Bosons with three-body repulsion on the kagome lattice at filling 1

Each site of the infinite kagome lattice (corner-sharing triangles) holds any number of bosons, n = b†b. A site has 4 neighbours.
H = −Σ_⟨ij⟩ K_ij + Σ u_i, with K_ij = b_i†b_j + h.c. and u = (40/3)n(n − 1)(n − 2).
Bound e, the lowest energy per site at mean density ⟨n⟩ = 1.

Bounds and percentage ranges are rounded outwards (lower ends down, upper ends up). Gaps and other percentages come from the printed numbers.

Anderson's bound writes H as a sum of overlapping cluster Hamiltonians h, each at least its lowest level. A chemical potential handles the density: replacing u by v = u + n shifts e by 1. Each h conserves N = Σ n, so small N can be diagonalized (levels at or near the minimum are rounded down, to certified floors). For the tail of large N, h is bounded by a sum of one-site floors, since ±K_ij ≤ n_i + n_j.
A bond has h = −K₁₂ + ¼(v₁ + v₂). On |1, 1⟩, |2, 0⟩ (symmetrized) it is [1/2, −2; −2, 1/2]. For N = 0…4 the lowest levels are 0, −0.75, −1.5001, −1.386, 0.416. For whole n the floor is (10/3)n³ − 10n² + (71/12)n ≥ 20n − 42.25 on each end, so h ≥ 20N − 84.5, which is at least 15.5 from N = 5 on. So e ≥ −1 + 2 × (−1.5001) ≥ −4.001.

For the star of bonds around a site, let h be 0.53u + 0.8n at the centre, plus the mean of 0.47u + 0.8n − 2K over its 4 neighbours. For N = 0…10 the lowest levels are 0, −0.544, −1.088, −1.451, −1.663, −1.7403, −1.673, −1.422, −0.89, 0.201, 2.381. For whole n the floor is (106/15)n³ − 21.2n² + (194/15)n ≥ 9n − 20.4 on the centre and (47/30)n³ − 4.7n² + (17/6)n ≥ 9n − 18.6 on each of 4 tips, so h ≥ 9N − 94.8, which is at least 4.2 from N = 11 on. The stars add up to H with u replaced by u + 1.6n, so e ≥ −1.6 − 1.7403 ≥ −3.341.

Trial states bound e from above. The best Gutzwiller product of one-site states that was found has probabilities P(0), P(1), … ≈ 0.255, 0.491, 0.253, 0.001, <0.001, … with |⟨b⟩| = 0.88. From its unrounded amplitudes, on-site energy 0.097 and hopping −3.114 give e ≤ −3.017. Products of clusters of 2 sites, holding 1/4 of the bonds, give −3.040. Those of 3 sites, holding 1/2 of the bonds, give −3.073.

In the table, a cluster's bonds first have equal weights within a class, each with its share of its ends. Then each u, n and bond gets its own weight. The chemical potential is optimized for every entry. Sectors up to the listed N are certified one by one, on symmetric states, which hold the lowest level by Perron–Frobenius. A double star is a bond and every bond that touches it. A star's rim is the bonds among its tips. 'With all neighbours' adds every adjacent site, and all bonds among them. Gaps from the reweighted bounds to −3.073 are relative to T = 3.17, the size of the hopping energy in the cluster product.
clusters | sites | N ≤ | states in the largest sector | e ≥ (equal) | e ≥ (reweighted) | gap | seconds
bonds | 2 | 24 | 13 | −4.001 | −4.001 | 29% | 0.09
triangles | 3 | 8 | 10 | −3.579 | −3.579 | 16% | 0.05
stars | 5 | 13 | 194 | −3.341 | −3.341 | 8.5% | 0.3
stars with their rims | 5 | 13 | 386 | −3.378 | −3.340 | 8.4% | 0.7
double stars | 7 | 17 | 16597 | −3.285 | −3.272 | 6.3% | 12
bonds with all neighbours | 7 | 17 | 16597 | −3.318 | −3.272 | 6.3% | 14

Once averaged over the lattice's symmetries, a state has the same ⟨n⟩, ⟨u⟩ and ⟨K⟩ throughout each class, and reweighting exploits that. The optimum of the equally weighted double stars has these uncertified averages:
part | averages | its best share of the class's u or K
α: 2 sites of degree 4 | ⟨n⟩ = 1.00, ⟨u⟩ = 0.085 | 0.64
β: 1 site of degree 2 | ⟨n⟩ = 1.00, ⟨u⟩ = 0.079 | 0.13
γ: 4 sites of degree 1 | ⟨n⟩ = 1.00, ⟨u⟩ = 0.070 | 0.23
1 bond α–α | ⟨K⟩ = 1.59 | 0.26
2 bonds α–β | ⟨K⟩ = 1.67 | 0.25
4 bonds α–γ | ⟨K⟩ = 1.71 | 0.49
After reweighting, ⟨u⟩ = 0.082 on sites and ⟨K⟩ = 1.68 on bonds. Leaving the weights of n, of u or of the bonds unoptimized gives −3.272, −3.274 or −3.285. With all weights free, also making equivalent sites agree on every P(n) up to n = 4 gives −3.270. At the reweighted optimum (−3.272) the 7-site cluster has N = 7, and P(n) ≈ 0.252, 0.498, 0.249, 0.001, <0.001, … on a site of degree 4, against 0.254, 0.494, 0.251, 0.001, <0.001, … in the cluster product. Thus −3.270 ≤ e ≤ −3.073, and the Gutzwiller bound is too high by 1.7% to 8.0% of T.

With the hopping scaled by s, using reweighted stars with their rims:
s | e ≥ | Gutzwiller e ≤ | its largest |⟨b⟩|
1/4 | −0.819 | −0.735 | 0.86
1/2 | −1.649 | −1.483 | 0.87
3/4 | −2.490 | −2.244 | 0.88
5/4 | −4.199 | −3.801 | 0.89
3/2 | −5.065 | −4.596 | 0.89
2 | −6.820 | −6.215 | 0.90
As e is concave in s, the true hopping energy at s = 1 is at least (−6.82 + 3.073)/1 = −3.747 and at most (−3.073 + 0.819)/0.75 < −3.005.